Certifying the spin gap of a C₁₂H₁₂ non-Kekulé diradical with one pentagon in the Pariser–Parr–Pople model

The molecule is C₁₂H₁₂, with the SMILES [CH2]C([CH2])=C1C=C(C=C)C(C=C)=C1. Its 12 carbons, numbered in that order, have one π orbital each, and the 12 bonds are 1–2–3, 4–5–6–7–8, 9–10–11, 2–4, 4–12, 6–9 and 9–12. The Hamiltonian is H = −t Σ hᵢⱼ + U Σ nᵢ↑nᵢ↓ + Σ Vᵢⱼ(nᵢ − 1)(nⱼ − 1), where hᵢⱼ = Σσ (c†ᵢσ cⱼσ + h.c.) hops along a bond. Here t = 2.4 eV and U = 8 eV. The geometry is idealized as flat, with bonds of 1.4 Å, regular rings, radial bonds from the rings and 120° angles in the chains; 1–2–4–5, 9–6–7–8 and 6–9–10–11 are trans. The last sum has each pair of atoms once. At r Å apart, Vᵢⱼ is the screened form U/(2√(1 + 0.6117r²)) rounded to 0.01 eV, which at the shortest distances gives 2.70 eV at 1.40 Å, 1.97 eV at 2.265 Å and 1.87 eV at 2.42 Å.

For 12 π electrons in this finite lattice model, E(S) is the lowest energy with total spin S. Which spin lies lowest, and by how much?

Bounds are rounded outwards (lower ones down, upper ones up). Gaps and ratios come from the rounded numbers.

The Hückel levels are −5.666, −4.219, −3.254, −2.400, −1.145, −0.809, 0, 1.770, 2.400, 3.294, 5.000 and 5.029 eV, so 12 free electrons close a shell below a gap of 0.809 eV. Atom by atom, the frontier orbitals are (0.22, 0.07, 0.22, −0.42, −0.11, 0.38, −0.14, −0.43, 0.38, −0.14, −0.43, −0.11) at −0.809 eV and (0.71, 0, −0.71, 0, 0, 0, 0, 0, 0, 0, 0, 0) at 0 eV. The odd ring on atoms 4, 5, 6, 9 and 12 puts the graph outside Lieb's theorem. The table has the first four of the seven possible spins.

S | multiplets | free electrons | E(S) ≤ (Lanczos vector)
0 | 226,512 | −34.99 | −21.303
1 | 382,239 | −34.18 | −21.535
2 | 196,625 | −31.26 | −19.598
3 | 44,044 | −26.46 | −16.649

The trial states suggest Δ = E(0) − E(1) ≈ 0.232 eV, but a positive lower bound on Δ needs a lower bound on E(0) above −21.535 eV. We minimize ⟨H⟩ over moments for which ⟨A†B⟩ is a positive semidefinite matrix, and verify the dual solution in interval arithmetic. The sector enters as ⟨A†Z⟩ = 0 for Z = Σnᵢ − 12 and the total Sᶻ − S and S⁺, which annihilate a multiplet's top state. Moments are averaged over the symmetry (1↔3, 5↔12, 6↔9, 7↔10, 8↔11). Rung 0 draws A and B from 1, cᵢσ, nᵢ, nᵢ↑nᵢ↓, cᵢ↑cᵢ↓ and the spins Sᵢ, and each later rung adds a family, all together with adjoints, spin-rotated images and i ↔ j.

rung | added | moments | seconds | E(0) ≥ | E(1) ≥ | Δ ≥ | Δ ≤
0 | – | 261 and 474 | 0.4 | −34.025 | −34.013 | −12.490 | 12.710
1 | nᵢ↓cᵢ↑ on the 12 atoms | 364 and 680 | 0.7 | −24.803 | −24.162 | −3.268 | 2.859
2 | c†ᵢσ cⱼσ′ and cᵢσ cⱼσ′ on the 12 bonds | 794 and 1818 | 7.7 | −23.674 | −23.132 | −2.139 | 1.829
3 | Sᶻᵢcⱼ↑ + S⁻ᵢcⱼ↓ on the 12 bonds | 1139 and 2508 | 14 | −22.663 | −22.397 | −1.128 | 1.094
4 | nᵢcⱼ↑ on the 12 bonds | 1691 and 3628 | 31 | −22.557 | −22.275 | −1.022 | 0.972

No rung proves Δ > 0: the last leaves 1.254 eV between the bounds on E(0), which is 5.4 times the expected gap. The differences of each rung's two lower bounds, −0.641, −0.542, −0.266 and −0.282 eV from rung 1 on, are only estimates, and rungs 1, 2, 3 and 4 have the sign opposite to the trial states'.

Fixing Sᶻ = 0 alone could never prove this order, since the triplet has such a component too. At rung 2 the bound with no condition on the spin is −23.736 eV, against −23.674 eV for S = 0.

Some uncertified moments at rung 4, beside the symmetry-averaged trial states', are:

moment | S = 0, optimum | S = 0, trial | S = 1, optimum | S = 1, trial
⟨Sᶻ₁⟩ | 0.000 | 0.000 | 0.303 | 0.334
⟨Sᶻ₂⟩ | 0.000 | 0.000 | −0.070 | −0.097
⟨Sᶻ₄⟩ | 0.000 | 0.000 | 0.078 | 0.177
⟨Sᶻ₅⟩ | 0.000 | 0.000 | 0.050 | −0.057
⟨Sᶻ₆⟩ | 0.000 | 0.000 | 0.064 | 0.109
⟨Sᶻ₇⟩ | 0.000 | 0.000 | −0.013 | −0.041
⟨Sᶻ₈⟩ | 0.000 | 0.000 | 0.092 | 0.115
⟨h₁₂⟩ | 1.145 | 1.181 | 1.144 | 1.143
⟨h₂₄⟩ | 0.814 | 0.701 | 0.796 | 0.796
⟨h₄₅⟩ | 1.045 | 1.130 | 1.034 | 0.958
⟨h₅₆⟩ | 1.116 | 0.756 | 1.114 | 1.303
⟨h₆₇⟩ | 0.905 | 0.853 | 0.923 | 0.876
⟨h₆₉⟩ | 0.874 | 1.209 | 0.830 | 0.582
⟨h₇₈⟩ | 1.496 | 1.536 | 1.476 | 1.526
electrons per orbital at −2.400 | 1.878 | 1.860 | 1.867 | 1.840
electrons per orbital at −1.145 | 1.540 | 1.062 | 1.521 | 1.812
electrons per orbital at −0.809 | 1.355 | 1.740 | 1.275 | 1.036
electrons per orbital at 0.000 | 0.931 | 1.000 | 0.989 | 1.000

For the plain Hubbard model on the same graph, in units of t, the first rungs give these lower bounds on Δ.

model | E(1) ≤ | E(0) ≤ | difference | rung 1 | rung 2 | rung 3
Hubbard, U = 1t | −11.636 | −11.669 | −0.033 | −0.454 | −0.387 | −0.178
Hubbard, U = 2t | −9.493 | −9.386 | 0.107 | −0.837 | −0.728 | −0.328
Hubbard, U = 4t | −6.502 | −6.448 | 0.054 | −1.329 | −1.167 | −0.529